Closed-form bounds for a benzenoid C₃₄H₂₀ hydrocarbon of eight rings in the Hubbard model

The molecule is C₃₄H₂₀, with the SMILES c1ccc2cc3c(ccc4cc5ccc6c7cc8ccccc8cc7ccc6c5cc43)cc2c1. Its 34 carbons, numbered in that order, have one π orbital each, and the 41 bonds are 1–2–…–31, 32–33–34, 1–34, 4–33, 6–31, 7–32, 10–31, 12–29, 15–28, 16–25 and 18–23. The Hamiltonian is H = −t Σ hᵢⱼ + U Σ nᵢ↑nᵢ↓, where hᵢⱼ = Σσ (c†ᵢσ cⱼσ + h.c.) hops along a bond. Here t = 1 and U = 2.4, so energies are in units of t.

We bracket E₀, the lowest energy of this finite lattice model with 34 π electrons, from the bond graph and its spectrum. Working figures are rounded, while bounds come from interval arithmetic.

Bounds are rounded outwards (lower ones down, upper ones up), and working figures to the nearest. Gaps and percentages come from the printed bounds.

The graph is bipartite, with the 17 atoms 1, 3, 5, 7, 9, 11, 13, 15, 17, 19, 21, 23, 25, 27, 29, 31 and 33 on one sublattice and 17 on the other, so by Lieb's theorem the ground state has spin 0. Its adjacency matrix A has no zero eigenvalues, and the eigenvalues are ±x, where y = x² solves y¹⁷ − 41y¹⁶ + 758y¹⁵ − … − 1369 = 0. So x = 2.56508, 2.45329, 2.28163, 2.09324, 1.85965, 1.58300, 1.54930, 1.44928, 1.36007, 1.26512, 1.15263, 1.08145, 1, 0.81707, 0.61735, 0.46159 and 0.37295. Dropping the repulsion gives E₀ ≥ −2Σx ≥ −47.926.

Langer and Mattis's bound splits H − 20.4 by spin, into two copies of Tσ + 0.6Σsᵢ(nᵢσ − ½), where Tσ is one spin's hopping and sᵢ = 2nᵢ,−σ − 1 = ±1 is conserved. With s the diagonal matrix of those signs, each is at least −½tr√(A² + 0.36 − 0.6(As + sA)). Changing sign on one sublattice reverses only the last term, so by concavity it can be dropped:
E₀ ≥ 20.4 − tr√(A² + 0.36) ≈ 20.4 − 2(2.6343 + 2.5256 + 2.3592 + 2.1775 + 1.9540 + 1.6929 + 1.6614 + 1.5686 + 1.4865 + 1.4002 + 1.2994 + 1.2367 + 1.1662 + 1.0137 + 0.8609 + 0.7570 + 0.7065) = −32.6012, and the certified bound is E₀ ≥ −32.602.

Counting closed walks avoids the eigenvalues. From tr A² = 82, Jensen's inequality gives E₀ ≥ 20.4 − 34√(41/17 + 0.36) ≥ −36.206. The graph has 41 bonds, 62 two-bond paths, 93 three-bond paths, 14 three-armed stars and eight 6-cycles, so tr A⁴ = 2×41 + 4×62 = 330 and tr A⁶ = 2×41 + 12×62 + 6×93 + 12×14 + 12×8 = 1648. The Gauss rule with these moments of y = x² has nodes at the roots of 1124y² − 7243y + 6559, 1.0899 and 5.3540, with weights 23.4602 and 10.5398. It can only overestimate √(y + 0.36), whose fourth derivative is negative, so E₀ ≥ −33.044, which recovers 88% of the 3.604 that Jensen lost.

For upper bounds, let the two spins fill the negative levels of −A with opposite staggered potentials ±Δ. At Δ = 0.4, with ω = √(x² + Δ²), each eigenvalue ±x contributes −x²/ω to the hopping energy and Δ/ω to the total staggered moment.

x | eigenvalues | ω | x²/ω | Δ/ω
2.56508 | 2 | 2.5961 | 2.5344 | 0.1541
2.45329 | 2 | 2.4857 | 2.4213 | 0.1609
2.28163 | 2 | 2.3164 | 2.2474 | 0.1727
2.09324 | 2 | 2.1311 | 2.0561 | 0.1877
1.85965 | 2 | 1.9022 | 1.8181 | 0.2103
1.58300 | 2 | 1.6328 | 1.5347 | 0.2450
1.54930 | 2 | 1.6001 | 1.5001 | 0.2500
1.44928 | 2 | 1.5035 | 1.3970 | 0.2660
1.36007 | 2 | 1.4177 | 1.3048 | 0.2821
1.26512 | 2 | 1.3268 | 1.2063 | 0.3015
1.15263 | 2 | 1.2201 | 1.0889 | 0.3278
1.08145 | 2 | 1.1531 | 1.0143 | 0.3469
1.00000 | 2 | 1.0770 | 0.9285 | 0.3714
0.81707 | 2 | 0.9097 | 0.7339 | 0.4397
0.61735 | 2 | 0.7356 | 0.5181 | 0.5438
0.46159 | 2 | 0.6108 | 0.3488 | 0.6549
0.37295 | 2 | 0.5469 | 0.2543 | 0.7314

The hopping energy is −45.8140, and the moment per atom is m = 0.33213. Each atom's double occupancy is (1 − mᵢ²)/4, and uneven moments only lower the total, so this spin-density wave's repulsion is at most 20.4(1 − m²) ≈ 18.1497, and E₀ ≤ −27.664. A self-consistent unrestricted determinant reaches −27.725, with |n↑ − n↓| = 0.45 (24, 32), 0.44 (11), 0.43 (5, 17), 0.40 (8, 9, 26, 30), 0.39 (13), 0.37 (3, 14, 19, 22, 27, 34), 0.33 (1, 2, 20, 21), 0.29 (15), 0.28 (6, 28, 31), 0.27 (7, 10, 16, 29), 0.26 (12, 25) and 0.25 (4, 18, 23, 33) on the atoms in brackets.

The free determinant Φ can also be mixed with Σ(nᵢ↑ − ½)(nᵢ↓ − ½)Φ. Φ's bond orders pᵢⱼ = (sign A)ᵢⱼ run from 0.440 on 6–31 to 0.788 on 8–9. Before rounding, they have Σp⁴ = 5.6793 over all pairs and Σp³ = 8.7918 over bonds. By Wick's theorem the new state has norm² v = (34 + 2×5.6793)/16 = 2.8349, and lies (47.9254 + 2×8.7918)/(4v) = 5.7770 above Φ. This two-state mixture has about −27.5254 + 2.8885 − √(2.8885² + 5.76v), and gives E₀ ≤ −29.604.

With the two-state mixture, −32.602 ≤ E₀ ≤ −29.604, a gap of 10% of that state's binding energy from separate atoms. The ground state is also a trial state at any other U′, with energy E₀ + (U′ − 2.4)D, where D = Σ⟨nᵢ↑nᵢ↓⟩. Langer and Mattis's bound is −43.927 at U′ = 0.5 and −22.046 at U′ = 5.5, so (−22.046 + 29.604)/3.1 ≤ D ≤ (−29.604 + 43.927)/1.9. The mean double occupancy D/34 therefore lies between 0.071 and 0.222.